An off-centre donor in a parabolic wire

The confinement has ω_x = 0.25 and ω_y = 0.25. In effective atomic units and without spin, H = ½p² + 0.03125(x − 0.5)² + 0.03125y² − 1/r. Enclose E, the lowest level with even parity under y → −y and odd parity under z → −z, in the 3D continuum.

Bounds, including intermediate ones, are rounded outwards (lower ones down, upper ones up). Gaps and percentages come from the printed numbers.

Expanded, H = H₀ − 1/r with H₀ = ½p² + 0.03125ρ² − 0.03125x + 0.0078125, where ρ² = x² + y². Its normal modes have Ω = 0.25 along x; Ω = 0.25 along y, and motion along z is free. So its spectrum in the sector starts at E₀ = 0.25.

Dropping the harmonic terms leaves the Coulomb level n = 2, so E ≥ −1/8. Giving 0.36p² to the attraction puts its level n = 2 at −0.125/0.72. Then H₀ − 0.36p² starts at 0.25·√0.28 ≥ 0.1322. Together, E ≥ −0.0415. From above, the trial function r e^(−λr) with nℓ, abs(m) = 2p, 0 has ⟨H⟩ = 0.5λ² − 0.5λ + 0.0078125 + 0.09375/λ², and λ = 0.83 gives E ≤ 0.0734.

To prove E ≥ ε, show that H − ε has no negative eigenvalue. For a share t of the kinetic energy, write H − ε = [t(p² + λ²)/2 − 1/r] + W. The bracket is diagonal in the Sturmians, which are Coulomb functions with the common exponent λ and ⟨1/r⟩ = 1. Its entries are tλn − 1, with n = radial nodes + ℓ + 1, so only the first few are negative. If W ≥ 0, then W ≥ WP(PWP)⁻¹PW for any projector P (Aronszajn), and with P on a few Sturmians that leaves a finite matrix. For one function φ, with w = ⟨s, Wφ⟩ on each Sturmian s, the determinant changes sign, so that one negative eigenvalue is lifted, if ⟨φ, Wφ⟩ + Σw²/(tλn − 1) < 0. Sturmians left out of a table have w = 0.

Take t = 0.46, λ = 0.9 and ε = −0.003. Then H₀ − 0.23p² starts at 0.25·√0.54 ≥ 0.18371. That is at least ε + tλ²/2 = 0.1833, so W ≥ 0. For the single Sturmian φ with nℓ, abs(m) = 2p, 0,
  Wφ = [0.972/r − 0.3941875 + 0.03125ρ² − 0.03125x]φ.
The table has each operator's element between s and φ at λ = 1. By scaling, w is their sum with the weights −0.3941875/0.9 ≈ −0.43799, 0.03125/0.9³ ≈ 0.042867 and −0.03125/0.9² ≈ −0.038580, plus 0.972 for s = φ.
s (nℓ, abs(m)) | overlap | ρ² | x | w | tλn − 1 | w²/(tλn − 1)
2p, 0 | 2 | 6 | 0 | 0.3532 | −0.172 | −0.7253
3p, 0 | −1 | −9 | 0 | 0.05219 | 0.242 | 0.01126
3d, 1 | 0 | 0 | −3 | 0.1157 | 0.242 | 0.05532
4p, 0 | 0 | 9√10/5 | 0 | 0.2440 | 0.656 | 0.09076
4d, 1 | 0 | 0 | √6/2 | −0.04725 | 0.656 | 0.0034
4f, 0 | 0 | −12√10/5 | 0 | −0.3253 | 0.656 | 0.1613
5p, 0 | 0 | −3√5/5 | 0 | −0.05751 | 1.07 | 0.0031
5f, 0 | 0 | 6√5/5 | 0 | 0.1150 | 1.07 | 0.01236
The last column and ⟨φ, Wφ⟩ = 0.3532 add up to −0.035 < 0. That lifts the bracket's only negative entry, so E ≥ −0.003.

A mixture φ = Σ c·s does better, at t = 0.35, λ = 1 and ε = 0.016. Then H₀ − 0.175p² starts at 0.25·√0.65 ≥ 0.20155. That covers ε + tλ²/2 = 0.191. With ⟨X⟩ for ⟨s, Xφ⟩ at λ = 1,
  w = ⟨s, Wφ⟩ = 0.65·n·c − 0.5081875⟨1⟩ + 0.03125⟨ρ²⟩ − 0.03125⟨x⟩.
s (nℓ, abs(m)) | c | ⟨1⟩ | ⟨ρ²⟩ | ⟨x⟩ | w | tλn − 1 | w²/(tλn − 1)
2p, 0 | 20 | 45.000 | 144.13 | 6.0000 | 7.448 | −0.3 | −184.9
3p, 0 | −5 | −33.4189 | −233.592 | −9.00000 | 0.2146 | 0.05 | 0.92
3d, 1 | −2 | −6.00000 | −48.0000 | −72.0645 | −0.09886 | 0.05 | 0.20
4p, 0 | −1 | 3.90569 | 148.144 | 5.69210 | −0.1332 | 0.4 | 0.044
4d, 1 | 0 | 2.4495 | 58.788 | 36.523 | −0.5490 | 0.4 | 0.75
4f, 2 | 0 | 0 | 0 | 9.798 | −0.3062 | 0.4 | 0.23
4f, 0 | 2 | 8.0000 | −134.66 | −7.5895 | −2.836 | 0.4 | 20.11
5p, 0 | 0 | 2.121 | −9.751 | −1.342 | −1.341 | 0.75 | 2.398
5d, 1 | 0 | 0 | −31.42 | 3.656 | −1.096 | 0.75 | 1.602
5f, 2 | 0 | 0 | 0 | −3.464 | 0.1083 | 0.75 | 0.016
5f, 0 | 0 | −2.828 | 7.573 | 2.683 | 1.590 | 0.75 | 3.371
5g, 1 | 0 | 0 | 32.07 | −16.90 | 1.530 | 0.75 | 3.121
6p, 0 | 0 | 0 | −28.755 | 0 | −0.8986 | 1.1 | 0.73
6d, 1 | 0 | 0 | 6.414 | −4.564 | 0.3431 | 1.1 | 0.11
6f, 0 | 0 | 0 | 51.54 | 0 | 1.611 | 1.1 | 2.359
6g, 1 | 0 | 0 | −10.14 | 5.345 | −0.4839 | 1.1 | 0.21
6h, 0 | 0 | 0 | −67.61 | 0 | −2.113 | 1.1 | 4.059
7p, 0 | 0 | 0 | 9.128 | 0 | 0.2853 | 1.45 | 0.056
7f, 0 | 0 | 0 | −17.89 | 0 | −0.5591 | 1.45 | 0.22
7h, 0 | 0 | 0 | 19.52 | 0 | 0.6100 | 1.45 | 0.26
Here Σ cw = 142.5 and the last column sums to −144.1. Their total is negative, so E ≥ 0.016.

Now P takes all Sturmians with n ≤ N. The upper bound is Rayleigh–Ritz's in the same shells, with its own λ, and both are checked in interval arithmetic.
N | functions | λ | t | lower | upper | gap/binding | seconds, given λ
2 | 1 | 0.95 | 0.42 | −0.002 | 0.074 | 0.34 | 0.02
3 | 3 | 1.2 | 0.29 | 0.001 | 0.058 | 0.26 | 0.01
4 | 7 | 1 | 0.36 | 0.0199 | 0.0356 | 0.071 | 0.01
6 | 22 | 1 | 0.35 | 0.0258 | 0.0291 | 0.015 | 0.02
8 | 50 | 1.2 | 0.26 | 0.02754 | 0.02811 | 0.0026 | 0.03
11 | 125 | 1.2 | 0.26 | 0.027849 | 0.027915 | 3.0e-4 | 0.07
15 | 308 | 1.2 | 0.259 | 0.0278890 | 0.0278921 | 1.4e-5 | 0.8
18 | 525 | 1.5 | 0.17 | 0.02789095 | 0.02789125 | 1.4e-6 | 2
The binding energy obeys 0.22210875 ≤ E₀ − E ≤ 0.22210905, and relative gaps use its lower end. The earlier lower bounds fall short of the best upper one by 69% (free atom), 31% (shared kinetic energy), 14% (one-function projection) and 5.4% (mixture). For a host like InAs (mass 0.023, permittivity 15) the energy unit is 2.78 meV, so this level lies about 0.617 meV below E₀.

Perturbation theory from −1/8 adds 49/128 at first order, and −1.65 (ℓ = 1), −39/512 (ℓ = 2) and −0.975 (ℓ = 3) at second order. Its total, −2.44, is below the best lower bound by 1110% of the binding energy.

Keeping only the lowest angular momenta, at N = 15 and the same λ, with t searched afresh:
max ℓ | its weight in ψ at N = 18 (uncertified) | lower | upper
1 | 0.9103 | −0.007 | 0.060
2 | 0.0143 | 0.005 | 0.054
3 | 0.0660 | 0.0231 | 0.0328
4 | 0.0020 | 0.0242 | 0.0317
5 | 0.0062 | 0.02700 | 0.02874

The best Ritz function's moments (uncertified), with the first trial's in brackets, are ⟨1/r⟩ ≈ 0.349 (0.415), ⟨x²⟩ ≈ 1.74 (2.18), ⟨y²⟩ ≈ 1.62 (2.18), ⟨z²⟩ ≈ 10.9 (6.53) and ⟨x⟩ ≈ 0.332 (0).

Other levels, bounded the same way:
sector | level | lower | upper | level − E ≥ | ≤
even in y, even in z | 1 | −0.44056 | −0.44055 | −0.46846 | −0.46844
odd in y, even in z | 1 | 0.15406 | 0.15407 | 0.12616 | 0.12618
odd in y, odd in z | 1 | 0.32998 | 0.33008 | 0.30208 | 0.30219

The sector's lowest level of H + gx is concave in g, and its slope is the mean ⟨x⟩. So the chords between lower bounds at ±g and E ≤ 0.02789125 enclose that mean.
g | lower at g | lower at −g | mean ≥ | ≤
0.009 | 0.03044118 | 0.02446597 | 0.283 | 0.381
0.0009 | 0.02818513 | 0.02758803 | 0.326 | 0.337
0.00009 | 0.02792076 | 0.02786105 | 0.3278 | 0.3356